Anisotropic chiral two-photon Rabi model: lowest level of a sector

A doublet (σz = ±1, σ₊ = σ₋† = |↑⟩⟨↓|) couples to untruncated oscillators a and b. In units of a's quantum,
H = a†a + b†b + 0.1σz + 0.6(a²σ₊ + a†²σ₋) + 0.1(b†²σ₊ + b²σ₋).
Enclose the lowest energy E among the states that H connects to |0,0,↓⟩ (no quanta in a, none in b).

Bounds are rounded outwards (lower ones down, upper ones up). Gaps, misses and percentage errors come from the printed numbers.

a²σ₊ annihilates |0,0,↓⟩, and b†²σ₊ and a†²σ₋ alternately generate |0,0,↓⟩, |0,2,↑⟩, |2,2,↓⟩, |2,4,↑⟩, |4,4,↓⟩, …. In this chain d(n) = ⟨n|H|n⟩ and β(n) = ⟨n−1|H|n⟩², counting sites from 0.
|2j,2j,↓⟩: d(2j) = 2j + 2j − 0.1 = 4j − 0.1, β(2j) = 0.36(2j)(2j−1).
|2j,2j+2,↑⟩: d(2j+1) = 2j + (2j+2) + 0.1 = 4j + 2.1, β(2j+1) = 0.01(2j+2)(2j+1).
Thus d = −0.1, 2.1, 3.9, 6.1, 7.9, 10.1, 11.9, 14.1, … and β = 0, 0.02, 0.72, 0.12, 4.32, 0.3, 10.8, 0.56, ….

For any weight q > 0, a link can lower the energy by at most qψ(n)² + (β/q)ψ(n−1)², by a completed square. So H ≥ diag R, with R(n) = d(n) − q(n) − β(n+1)/q(n+1) and q(0) = 0. The weights q(2j) = 0.8(2j) and q(2j+1) = 0.8(2j+2) give
R(2j) = 4j − 0.1 − 0.8(2j) − 0.0125(2j+1) = 2.375j − 0.1125,
R(2j+1) = 4j + 2.1 − 0.8(2j+2) − 0.45(2j+1) = 1.5j + 0.05.
So R = −0.1125, 0.05, 2.2625, 1.55, 4.6375, … and E ≥ R(0) = −0.1125.

Now keep sites 0 to 3 exact. For the tail, q(2j) = 1.25(2j) and q(2j+1) = 1.25(2j+2) give
R(2j) = 4j − 0.1 − 1.25(2j) − 0.008(2j+1) = 1.484j − 0.108,
R(2j+1) = 4j + 2.1 − 1.25(2j+2) − 0.288(2j+1) = 0.924j − 0.688.
Beyond site 3, R(n) ≥ R(5) = 1.16 ≥ x = −0.11, so there the pivots of H − x, eliminated inwards by p(n) = d(n) − x − β(n+1)/p(n+1), are at least q(n). From q(4) = 5, rounding down:
p(3): 6.21 − 4.32/5 → 5.346
p(2): 4.01 − 0.12/5.346 → 3.9875
p(1): 2.21 − 0.72/3.9875 → 2.0294
p(0): 0.01 − 0.02/2.0294 → 0.0001
All are positive, so E ≥ −0.11. The state ψ = (100, −7, 1) has Σψ² = 10050 and Σdψ² = −1000 + 102.9 + 3.9 = −893.2, and the links subtract 2(700√0.02 + 7√0.72) ≥ 209.8, so ⟨H⟩ ≤ (−893.2 − 209.8)/10050 ≤ −0.1097.

The coupling lowers the level by S = d(0) − E ≈ 0.00986. Each row is a separate certificate, whose pivots keep more digits than the worked ones.
last site kept | lower (pivots) | upper (chain cut there) | gap/S | time
1 | −0.1105 | −0.1090 | 0.15 | 4 ms
2 | −0.1098561 | −0.1098507 | 5.5e-4 | 4 ms
3 | −0.10985568 | −0.10985499 | 7.0e-5 | 4 ms
4 | −0.1098553982 | −0.1098553959 | 2.3e-7 | 4 ms

The bound −0.1125 misses by 27% of S, of which 49% is ⟨R⟩ − R(0) and 51% the dropped squares. Uncertified, ⟨a†a⟩ ≈ 4.39e-4, ⟨b†b⟩ ≈ 0.0101 and ⟨σz⟩ ≈ −0.990.

Second-order perturbation theory about site 0 gives −0.1 − 0.02/2.2 ≈ −0.109091, which is too high by 7.8% of S. Fourth order adds (0.02/2.2²)(0.02/2.2 − 0.72/4) ≈ −0.000706, and the sum, −0.109797, is too high by 0.59% of S.

With the couplings scaled by λ, new round weights, and the miss and S taken from each row's upper bound:
λ | bound from the least R | E | its miss/S
0.25 | −0.1006250 | [−0.1005710, −0.1005709] | 9.5%
0.5 | −0.102500 | [−0.102318, −0.102317] | 7.9%
1.5 | −0.13000 | [−0.12477, −0.12476] | 21%
2 | −0.16250 | [−0.15262, −0.15261] | 19%